Effective mass along ∇z from the ground state's density, in a rhombohedral lattice with space group R3̄c

In the infinite continuum, H = −∇² + (∇²√ρ)/√ρ has ground state √ρ, where

ρ = 1 + 0.15 C₁
C₁ = cos(3x − 2y − z) − cos(3x − y + z) − cos(2x − 3y − z) + cos(2x + y + z) + cos(x − 3y + z) − cos(x + 2y − z)

The coordinates are the phases of the reciprocal basis vectors, in which ∇² = ∂x² + ∂x∂y + ∂y² + 0.75∂z². For small k along ∇z the lowest band is φ|k|². Bound φ = m/m*, which is also a mean-field condensate's superfluid fraction at this density.

Bounds are rounded outwards (lower ones down, upper ones up). Percentages come from the printed numbers.

For periodic u, the state √ρ exp(iκ(z + u)) has energy κ²J, where J = ⟨ρ|∇(z + u)|²⟩ is a mean over the cell. The best u is exact to order κ², so φ = min J/0.75. Subdividing the cell proves 0.34 ≤ ρ ≤ 1.66, so φ ≥ 0.34. By Cauchy–Schwarz, any conserved current also gives a lower bound. A uniform one gives φ ≥ 1/⟨1/ρ⟩ ≥ 0.91, and straight streamlines (Leggett) the mean of each line's harmonic mean, φ ≥ 0.92. At fixed z, ρ averages to 1, so no u(z) improves on φ ≤ 1.

Any u has a residual r = ∇·ρ∇(z + u), and correcting it would lower J by exactly ⟨r (−∇·ρ∇)⁻¹ r⟩. Replacing ρ there by its extremes puts the minimum between J − R/0.34 and J − R/1.66, where R = ⟨r (−∇²)⁻¹ r⟩. These six waves are needed, with −∇²f = tf:

wave | t | mean square
f₁ = sin(3x − 2y − z) + sin(3x − y + z) − sin(2x − 3y − z) − sin(2x + y + z) − sin(x − 3y + z) − sin(x + 2y − z) | 7.75 | 3
f₂ = sin(x − 2z) − sin(y + 2z) − sin(x − y + 2z) | 4 | 3/2
f₃ = sin(3x − 2y + 2z) − sin(3x − y − 2z) + sin(2x − 3y + 2z) − sin(2x + y − 2z) − sin(x − 3y − 2z) + sin(x + 2y + 2z) | 10 | 3
f₄ = sin(4x − 2z) − sin(4y + 2z) − sin(4x − 4y + 2z) | 19 | 3/2
f₅ = sin(5x + 2z) − sin(5y − 2z) − sin(5x − 5y − 2z) | 28 | 3/2
f₆ = sin(6x − 4y − 2z) − sin(6x − 2y + 2z) + sin(4x − 6y − 2z) − sin(4x + 2y + 2z) − sin(2x − 6y + 2z) + sin(2x + 4y − 2z) | 31 | 3

∇z·∇C₁ = 0.75 f₁. So u = 0 has r = 0.1125 f₁ and R = 0.1125²×3/7.75 ≈ 0.004899, giving 0.9807 ≤ φ ≤ 0.9961. Next vary u in f₁.

−∇·(C₁∇f₁) = −2 f₂ − 5 f₃ − (19/2) f₄ + 14 f₅ + (31/4) f₆

With coefficient c₁, J = 0.75 − 0.675 c₁ + 23.25 c₁². Near its minimum, u = 0.015 f₁ has J ≈ 0.745106 and
r = −0.00375 f₁ + 0.0045 f₂ + 0.01125 f₃ + 0.021375 f₄ − 0.0315 f₅ − 0.0174375 f₆.
Then R ≈ 0.000170 (its largest parts being 31% from f₅, 22% from f₃ and 21% from f₄), so 0.99280 ≤ φ ≤ 0.99334. The best u has the symmetry of ∇z·∇ρ, and all such waves up to a cutoff give:

symmetrized waves in u | J/0.75 ≤ | φ ≥ | φ ≤ | width/(1 − φ) | time
3 with t ≤ 7.75 | 0.99346 | 0.99288 | 0.99334 | 6.8% | 1 ms
7 with t ≤ 13 | 0.99342 | 0.99296 | 0.99332 | 5.3% | 2 ms
16 with t ≤ 22 | 0.99337 | 0.99303 | 0.99330 | 4.0% | 1 ms
37 with t ≤ 37.75 | 0.993246 | 0.993228 | 0.993242 | 0.21% | 2 ms
82 with t ≤ 64.75 | 0.9932391 | 0.9932368 | 0.9932387 | 0.028% | 3 ms
181 with t ≤ 111 | 0.99323829 | 0.99323800 | 0.99323823 | 0.0034% | 7 ms
401 with t ≤ 189 | 0.99323817 | 0.99323816 | 0.99323817 | 0.00015% | 17 ms

So 1.00680786 ≤ m*/m ≤ 1.00680788. Second order in ρ − 1 gives 1 − 0.004899/0.75, which is provably too high, by about 3.4% of 1 − φ. Along ∇x, φ lies in [0.96799, 0.96801], so that direction is heavier.

Changing the modulation gives:

ρ | second order | certified φ
1 + 0.075 C₁ | 0.99837 | [0.99835, 0.99836]